Bounds on the magnetization curve of the spin-1/2 Heisenberg antiferromagnet on a modulated ruby lattice, J = (1/2, 1, 1/4)

Spins 1/2 sit on an infinite ruby lattice with a periodic pattern of couplings. Its 2D cell has six sites (A1 to A3, B1 to B3), and B2(0,−1) is B2 shifted by (0,−1) cells. Each cell's twelve bonds form three symmetry classes:
class 1, J₁ = 1/2: A1–A2, A1–A3, A2–A3 (making triangles)
class 2, J₂ = 1: B1–B2, B1–B3, B2–B3 (making triangles)
class 3, J₃ = 1/4: A1–B1, A1–B2(0,−1), A2–B2(−1,0), A2–B3, A3–B1(−1,0), A3–B3(0,−1) (making hexagons)
H = Σ J Sᵢ·Sⱼ − h Σ Sᶻᵢ counts each bond once, with ħ = 1. Bound the ground-state energy per site e at every h ≥ 0, and the field h* at which all spins become polarized.

Decimal bounds and ranges are rounded outwards (lower ends down, upper ends up). Gaps and the trial energy's size come from the rounded bounds.

Let c₁, c₂, c₃ be the mean of ⟨S·S⟩ over each class, and m that of ⟨Sᶻ⟩, which by site letter is m = (1/2)m(A) + (1/2)m(B). Then e = (1/4)c₁ + (1/2)c₂ + (1/4)c₃ − hm. A piece with total spin T has Tᶻ ≤ T, so any rising line under its levels, plotted against T, is an operator inequality in Tᶻ. Averaged over the piece's symmetry copies, it holds for these means in any state. S₁, S₂, … are a piece's spins as listed, and a sum of spins shares its letter with its quantum number.

The bond A1–A2 has levels −3/4, 1/4 at T = 0, 1, so c₁ ≥ max[−3/4, 2m(A) − 3/4].
The bond B1–B2 likewise gives c₂ ≥ max[−3/4, 2m(B) − 3/4].
The bond A1–B1 likewise gives c₃ ≥ max[−3/4, m(A) + m(B) − 3/4].
(a) On the triangle {B1, B2, B3}, T = S₁+S₂+S₃ gives S₁·S₂ + S₁·S₃ + S₂·S₃ = (1/2)T(T+1) − 9/8. Its lowest level for each T is −3/4, 3/4 at T = 1/2, 3/2, and Tᶻ averages to 3m(B). So
  3c₂ ≥ max[−3/4, (9/2)m(B) − 3/2].
(b) The triangle {A1, A2, A3} has the levels of (a), and Tᶻ averages to 3m(A). So
  3c₁ ≥ max[−3/4, (9/2)m(A) − 3/2].
(c) On the 5-site piece {B1, A1, A3(1,0), B2, B3}, K = S₄+S₅, L = S₂+S₃+K and T = S₁+L give 2S₁·L + S₄·S₅ = T(T+1) − L(L+1) + (1/2)K(K+1) − 3/2. Its lowest level for each T is −11/4, −11/4, 9/4 at T = 1/2, 3/2, 5/2, and Tᶻ averages to 2m(A) + 3m(B). So
  5c₂ + 4c₃ ≥ max[−11/4, 10m(A) + 15m(B) − 41/4].

Minimizing e under these, with c₁ ≤ 1/4, c₂ ≤ 1/4, c₃ ≤ 1/4, |m(A)| ≤ 1/2 and |m(B)| ≤ 1/2, gives a broken line:
h | optimal c₁, c₂, c₃ | optimal m(A), m(B) | e ≥
0 to 9/16 | −1/4, −1/4, −3/8 | 1/6, 1/6 | −9/32 − (1/6)h
9/16 to 17/20 | −1/4, −21/92, −37/92 | 1/6, 25/138 | −51/184 − (4/23)h
17/20 to 5/4 | −3/16, −1/4, −3/8 | 5/24, 1/6 | −17/64 − (3/16)h
5/4 to 2 | 1/4, −1/4, −1/12 | 1/2, 1/6 | −1/12 − (1/3)h
above 2 | 1/4, 1/4, 1/4 | 1/2, 1/2 | 1/4 − (1/2)h
As e is concave in h, and its slope is at least −1/2, only the corners need proof, each by a positive combination of the inequalities:
  h = 0: e = (3/16)c₂ + (1/4)c₁ + (1/16)(5c₂ + 4c₃) ≥ −3/64 − 1/16 − 11/64 = −9/32
  h = 9/16: e = (3/32)(2c₂ − 3m(B)) + (1/16)c₁ + (3/32)(2c₁ − 3m(A)) + (1/16)(5c₂ + 4c₃) ≥ −3/32 − 1/64 − 3/32 − 11/64 = −3/8
  h = 17/20: e = (1/20)(c₃ − m(A) − m(B)) + (1/8)(2c₂ − 3m(B)) + (1/8)(2c₁ − 3m(A)) + (1/20)(5c₂ + 4c₃) ≥ −3/80 − 1/8 − 1/8 − 11/80 = −17/40
  h = 5/4: e = (1/4)(c₃ − m(A) − m(B)) + (1/4)c₂ + (1/8)(2c₂ − 3m(B)) + (1/8)(2c₁ − 3m(A)) ≥ −3/16 − 1/16 − 1/8 − 1/8 = −1/2
  h = 2: e = (1/4)(−m(A)) + (1/4)(c₁ − 2m(A)) + (1/4)(c₃ − m(A) − m(B)) + (1/4)(2c₂ − 3m(B)) ≥ −1/8 − 3/16 − 3/16 − 1/4 = −3/4

Trial states give upper bounds. In the cone state the spins have azimuth 0° at A1, 120° at A2, 240° at A3, 180° at B1, 60° at B2, 300° at B3, advancing by 120° and 240° per cell along the axes, and one polar angle θ. So e ≤ −(5/32) sin²θ + (1/4) cos²θ − (1/2)h cos θ, which is least at cos θ = (8/13)h, up to 1.
State 1 has each class-2 triangle at its lowest level with T = Tᶻ = 1/2, shared equally by its sites, and the other spins up: c₁ = 1/4, c₂ = −1/4, c₃ = 1/12 and m = 1/3, so e ≤ −1/24 − (1/3)h.
State 2 has all spins up: c₁ = 1/4, c₂ = 1/4, c₃ = 1/4 and m = 1/2, so e ≤ 1/4 − (1/2)h.

The pieces are added one at a time below. Gaps are relative to 0.156, the size of the trial energy at h = 0. The last column is what the inequalities allow once e is at most the trial energy, before that is rounded.
h | e ≥ from bonds | with (a) | with (b) | with (c) | e ≤ | gap | m over its saturated value
0 | −0.750 | −0.500 | −0.375 | −0.282 | −0.156 (cone) | 81% | ≤ 0.55
0.5 | −0.750 | −0.500 | −0.375 | −0.365 | −0.208 (state 1) | 101% | ≤ 0.73
1 | −0.750 | −0.542 | −0.459 | −0.454 | −0.375 (state 1) | 51% | 0.18 to 0.75
1.5 | −0.750 | −0.584 | −0.584 | −0.584 | −0.541 (state 1) | 28% | 0.35 to 0.84

Above h = 2 the lower bound equals the polarized state's energy, so h* ≤ 2. The cone is lower than that state up to h = 13/8. Small tilts εu, with u = 1, −1, −1, −3, −3, 6 on A1, A2, A3, B1, B2, B3 and reversed with each step along the first axis, do better. As Σ(uᵢ − uⱼ)² is 8, 162 and 162 by class, they change a cell's energy by ε²/2 times hΣSᵢuᵢ² − ΣJSᵢSⱼ(uᵢ − uⱼ)² = (57/2)h − 413/8, which is negative for h < 413/228. So 1.811 ≤ h* ≤ 2.000.